The monomer–dimer gas on the dual martini lattice

The infinite dual martini lattice has sites A and B in each cell (r₁,r₂). The bonds are A–A(1,0), A–A(0,1), A–A(1,−1), A–B, A–B(−1,0), A–B(0,−1) and their translates, where a bare letter means cell 0. Dimers cover bonds, no two sharing a site, with activity z = 1. Bound the pressure p = lim (ln Z)/N per site.

Bounds are rounded outwards (lower ones down, upper ones up), and the gaps between them come from the printed numbers.

By Heilmann–Lieb the matching polynomial's roots are real, with squares x ≤ 4(9 − 1) = 32. So p is the mean of g(x) = ½ ln(1 + x), whose derivatives alternate in sign. By Godsil, ⟨xᵏ⟩ counts closed walks of length 2k on the tree of self-avoiding paths.

From A, the paths of 1, 2, … steps number 9, 54, 300, 1614, and the closed walks of 2, 4, … steps 9, 9² + 6×8 + 3×2 = 135, 9³ + 2×9×54 + 6×8² + 3×2² + 300 = 2397, then 46221 and 935481.
From B, the paths of 1, 2, … steps number 3, 24, 150, 840, and the closed walks of 2, 4, … steps 3, 3² + 3×8 = 33, 3³ + 2×3×24 + 3×8² + 150 = 513, then 9219 and 178761.
With five rings of 3 bonds per cell, the mean first departs from that on the tree of all non-reversing paths at k = 3: 1470 − 6×5/2 = 1455.

For k = 0, 1, …, the moments mₖ = ⟨xᵏ⟩ begin 1, 6, 84, 1455, 27720, 557121, 11585925, 246707292. The means of (32 − x)xᵏ begin 26, 108, 1233, 18840, 329919, 6241947.

A Gauss, Radau or Lobatto rule replaces the spectrum by a few weighted nodes with the same moments up to order K, fixing none, one or both ends of x's range as nodes. The others are the roots of a polynomial that is orthogonal under the weight which vanishes at those ends. The rule integrates a Hermite interpolant of g, whose remainder has one sign, so rules with a node at 0 give lower bounds and the others upper bounds.
K = 1: Lobatto gives (13/16) g(0) + (3/16) g(32), so p ≥ 0.327.
   Gauss gives g(6), so p ≤ 0.973.
K = 2: Radau gives (4/7) g(0) + (3/7) g(14), so p ≥ 0.580.
   Radau gives (169/181) g(54/13) + (12/181) g(32) ≈ 0.766 + 0.116, so p ≤ 0.882.
K = 3: Lobatto gives 0.5169 g(0) + 0.4596 g(137/12) + (93/3952) g(32) ≈ 0 + 0.579 + 0.041, so p ≥ 0.620.
   Gauss, from the roots of 16x² − 317x + 558, gives 0.7456 g(1.953) + 0.2544 g(17.86) ≈ 0.404 + 0.374, so p ≤ 0.778.
K = 4: Radau, from the roots of 186x² − 4900x + 23495, gives 0.4137 g(0) + 0.4186 g(6.303) + 0.1677 g(20.04) ≈ 0 + 0.416 + 0.255, so p ≥ 0.671.
   Radau, from the roots of 6798x² − 118892x + 171477, gives 0.7016 g(1.586) + 0.28968 g(15.90) + 0.0087609 g(32) ≈ 0.3333 + 0.4095 + 0.0153, so p ≤ 0.759.
K = 5: Lobatto, from the roots of 783x² − 18876x + 78911, gives 0.3875 g(0) + 0.4129 g(5.382) + 0.1965 g(18.73) + 0.003066 g(32) ≈ 0 + 0.383 + 0.293 + 0.005, so p ≥ 0.681.
   Gauss, from the roots of 9719x³ − 312862x² + 2353499x − 1981731, gives 0.59417 g(0.9612) + 0.28357 g(9.986) + 0.12226 g(21.24) ≈ 0.200 + 0.340 + 0.190, so p ≤ 0.730.

Gaps are relative to the last row's midpoint, p ≈ 0.707.
K | p ≥ | p ≤ | gap/p
6 | 0.695 | 0.725 | 4.2%
7 | 0.698 | 0.715 | 2.4%
8 | 0.703 | 0.714 | 1.6%
9 | 0.7040 | 0.7101 | 0.86%
These rules and 9 exact moments took 0.6 s. The Mayer series begins 3 − 21 + 485/2 − 3465 ≈ −3241, with growing terms. At K = 8, knowing only x ≤ 64 gives p ≤ 0.715, and having no ceiling p ≤ 0.715, which multiply the gap by 1.1 and 1.1.

The covered share of the sites is ρ = ⟨zx/(1 + zx)⟩. Its derivatives in x alternate too, and the rules without the top node are Padé approximants. These are the first few.
ρ ≤ 6z/(1 + 6z) ≤ 0.8572
ρ ≥ 6z/(1 + 14z) = 0.4000
ρ ≤ (96z + 558z²)/(16 + 317z + 558z²) ≤ 0.7341
ρ ≥ (1116z + 13776z²)/(186 + 4900z + 23495z²) ≥ 0.5210
ρ ≤ (58314z + 1060776z² + 1981731z³)/(9719 + 312862z + 2353499z² + 1981731z³) ≤ 0.6658
K = 9 gives 0.592 ≤ ρ ≤ 0.618. The Bethe approximation, which ignores rings, gives p ≈ 0.7098, and that is not excluded by the bounds.